Choosing moments to bound the energy of a seven-site cluster with 12 bonds in the Hubbard model

The seven sites have one orbital each, and the 12 bonds are 1–2–…–7, 1–3, 1–7, 2–7, 3–7, 4–6 and 5–7. The Hamiltonian is H = −t Σ hᵢⱼ + U Σ nᵢ↑nᵢ↓, where hᵢⱼ = Σσ (c†ᵢσ cⱼσ + h.c.) hops along a bond. Here t = −1 and U = 4, so energies are in units of |t|.

E₀ is the lowest energy of this finite lattice model with five electrons. Which of 11 families of constraints raise a lower bound on it most cheaply?

Bounds are rounded outwards (lower ones down, upper ones up), and in the table of candidates, shares between 1.5% and 2% are rounded down. Unless stated otherwise, gaps and percentages come from the printed numbers.

The one-electron levels are −2.179, −1.242, −1 (twice), 0.119, 1.748 and 3.555, so five free electrons leave an open shell, with one in the two orbitals at −1, at a total of −7.84. With the interaction, the best determinant found gives E₀ ≤ −6.0696, and a Lanczos vector of spin 1/2 over 735 determinants gives E₀ ≤ −6.4041. Their difference, 0.3345, serves as the correlation energy.

A ground state chosen with total Sᶻ = ½ makes the matrix ⟨A†B⟩ positive semidefinite for A, B in any list of operators, and has ⟨A†(Σnᵢ − 5)⟩ = ⟨A†(Sᶻ − ½)⟩ = 0, so the least ⟨H⟩ under these conditions is a lower bound. The first list has 1, cᵢσ, nᵢ, nᵢ↑nᵢ↓, cᵢ↑cᵢ↓, the spins Sᵢ and their adjoints. Operators that lead to an impossible sector are set to annihilate the state. Averaging over the four permutations of the sites that preserve H leaves 165 unknown moments, and the bound is −7.8371. No state has the optimal moments found. They make site 7 empty, single and double with probabilities p₀ = 0.000, p₁ = 1.000 and p₂ = 0.000, for which Cauchy–Schwarz limits √(⟨h₁₇⟩² + ⟨h₂₇⟩² + ⟨h₃₇⟩² + ⟨h₅₇⟩² + ⟨h₆₇⟩²) to √(8p₁)(√p₀ + √p₂) = 0.00, yet they have √(0.923² + 0.923² + 0.039² + 0.948² + 0.948²) = 1.87.

At site 1 the equations of motion are
  [c₁↑, H] = c₂↑ + c₃↑ + c₇↑ + 4n₁↓c₁↑,
  [n₁↓c₁↑, H] = 4n₁↓c₁↑ + (n₁↓c₂↑ − S⁻₁c₂↓ + c†₂↓c₁↑c₁↓) + (n₁↓c₃↑ − S⁻₁c₃↓ + c†₃↓c₁↑c₁↓) + (n₁↓c₇↑ − S⁻₁c₇↓ + c†₇↓c₁↑c₁↓).
They suggest some of these 11 candidates, each taken together with adjoints, spin-rotated images and i ↔ j:
- Hubbard operators: nᵢ↓cᵢ↑ on the 7 sites
- bond hops: c†ᵢσ cⱼσ′ on the 12 bonds
- bond pairs: cᵢσ cⱼσ′ on the 12 bonds
- spin-dressed electrons: Sᶻᵢcⱼ↑ + S⁻ᵢcⱼ↓ on the 12 bonds
- charge-dressed electrons: nᵢcⱼ↑ on the 12 bonds
- spin twists: Sᵢ×Sⱼ on the 12 bonds
- distant spin dressings: Sᶻᵢcₖ↑ + S⁻ᵢcₖ↓ on the 9 pairs i, k two bonds apart
- distant hops: c†ᵢσ cₖσ′ on the 9 pairs i, k two bonds apart
- two-site density matrices: ρ ⪰ 0 on the 12 bonds
- three-site density matrices: ρ ⪰ 0 on the 19 connected triples
- stationarity conditions: ⟨[H, A†B]⟩ = 0, true of any eigenstate, for A and B of the form cᵢ↑ or nᵢ↓cᵢ↑

Each round tries every candidate left. The table gives the share of the remaining gap that it closes, and in brackets the moments that it adds. Of those that close at least 2% and a third of the round's largest share, the best per added moment is kept. A row ends when its family is kept. We stop after six rounds. Figures for sets whose bounds aren't printed use unrounded values.

candidate | round 1 | round 2 | round 3 | round 4 | round 5 | round 6
Hubbard operators | 54% (68)
bond hops | 67% (455) | 42% (427) | 35% (427) | 6% (322) | 12% (267) | 12% (209)
bond pairs | 15% (243) | 1% (215) | 0.3% (215) | 0% (168) | 0% (168) | 0% (134)
spin-dressed electrons | 0% (373) | 77% (415) | 71% (415)
charge-dressed electrons | 16% (334) | 41% (358) | 28% (358) | 28% (546) | 31% (648)
spin twists | 0% (82) | 0% (82) | 0.2% (82) | <0.1% (65) | 0% (50) | 0% (50)
distant spin dressings | 0% (189) | 11% (229) | 5% (229) | 32% (423)
distant hops | 3% (250) | 0% (234) | 1% (234) | 0.1% (184) | 1% (137) | 3% (105)
two-site density matrices | 31% (44) | 27% (0)
three-site density matrices | 62% (1607) | 58% (1539) | 43% (1539) | 43% (1262) | 37% (1178) | 37% (972)
stationarity conditions | 0% (84) | 6% (64) | 2% (64) | 1.6% (64) | 1% (64) | 1% (59)

round | added | moments | largest block | seconds for the kept set | E₀ ≥ | gap/correlation energy
1 | Hubbard operators | 233 | 14 | 0.1 | −7.0680 | 198%
2 | two-site density matrices | 233 | 14 | 0.1 | −6.8913 | 146%
3 | spin-dressed electrons | 648 | 24 | 0.4 | −6.5459 | 42%
4 | distant spin dressings | 1071 | 32 | 1.7 | −6.5000 | 29%
5 | charge-dressed electrons | 1719 | 46 | 5.3 | −6.4703 | 20%
6 | three-site density matrices | 2691 | 46 | 15 | −6.4458 | 12%

The spin-dressed electrons work together with the Hubbard operators: they raise the bound by under 0.001 in round 1, but by 0.511 in round 2. Once the spin-dressed electrons are in, the gain from bond hops falls from 0.168 to 0.008. Leaving one family out of the final set multiplies its gap by 4.7 (Hubbard operators), 1.00 (two-site density matrices), 4.6 (spin-dressed electrons), 1.44 (distant spin dressings), 1.45 (charge-dressed electrons) and 1.59 (three-site density matrices).

Here are some uncertified moments of the optima found, beside the symmetry-averaged trial state's. Spin correlations are left out where the energy needn't fix them yet.

moment | round 1 | round 2 | round 6 | trial state
⟨n₁⟩ | 0.754 | 0.762 | 0.753 | 0.756
⟨n₃⟩ | 0.663 | 0.693 | 0.691 | 0.679
⟨n₄⟩ | 0.566 | 0.638 | 0.627 | 0.612
⟨n₅⟩ | 0.767 | 0.706 | 0.728 | 0.732
⟨n₇⟩ | 0.728 | 0.733 | 0.719 | 0.734
⟨n₁↑n₁↓⟩ | 0.001 | 0.001 | 0.001 | 0.0004
⟨n₃↑n₃↓⟩ | 0.012 | 0.023 | 0.033 | 0.031
⟨n₄↑n₄↓⟩ | 0.014 | 0.029 | 0.033 | 0.034
⟨n₅↑n₅↓⟩ | 0.007 | 0.006 | 0.021 | 0.023
⟨n₇↑n₇↓⟩ | 0.016 | 0.027 | 0.040 | 0.048
⟨h₁₂⟩ | −0.548 | −0.458 | −0.491 | −0.489
⟨h₁₃⟩ | −0.493 | −0.569 | −0.480 | −0.458
⟨h₁₇⟩ | −0.528 | −0.552 | −0.489 | −0.505
⟨h₃₄⟩ | −1.086 | −1.099 | −1.011 | −0.983
⟨h₃₇⟩ | −0.302 | −0.237 | −0.437 | −0.460
⟨h₄₅⟩ | −0.597 | −0.646 | −0.659 | −0.676
⟨h₅₆⟩ | −0.630 | −0.418 | −0.537 | −0.536
⟨S₁·S₂⟩ | – | – | 0.119 | 0.128
⟨S₁·S₃⟩ | – | – | 0.051 | 0.073
⟨S₁·S₇⟩ | – | – | 0.050 | 0.059
⟨S₃·S₄⟩ | – | – | −0.190 | −0.174
⟨S₃·S₇⟩ | – | – | 0.028 | 0.036
⟨S₄·S₅⟩ | – | – | −0.032 | −0.030

With the multipliers checked in interval arithmetic, the families kept give −6.4458 ≤ E₀ ≤ −6.4041. For other values of U, here is the bracket with the first list and Hubbard operators, and the share of it that one more family closes.

U | −8 | −2 | 1 | 2 | 8 | 16
E₀ ≤ | −20.157 | −10.126 | −7.166 | −6.832 | −5.996 | −5.715
E₀ ≥ | −21.647 | −10.774 | −7.390 | −7.234 | −6.930 | −6.835
bond hops | 29% | 50% | 49% | 47% | 39% | 37%
bond pairs | 0% | 0% | 3% | 2% | 1% | 1%
spin-dressed electrons | 18% | 31% | 74% | 78% | 75% | 74%
charge-dressed electrons | 42% | 48% | 34% | 39% | 44% | 48%
spin twists | 0% | 0% | 0% | 0% | 0% | 0%
distant spin dressings | 3% | 5% | 10% | 13% | 9% | 8%
distant hops | 0% | 0% | 0% | 0% | 0% | 0%
two-site density matrices | 31% | 34% | 14% | 22% | 29% | 30%
three-site density matrices | 57% | 57% | 56% | 60% | 57% | 56%
stationarity conditions | 4% | 5% | 5% | 8% | 5% | 3%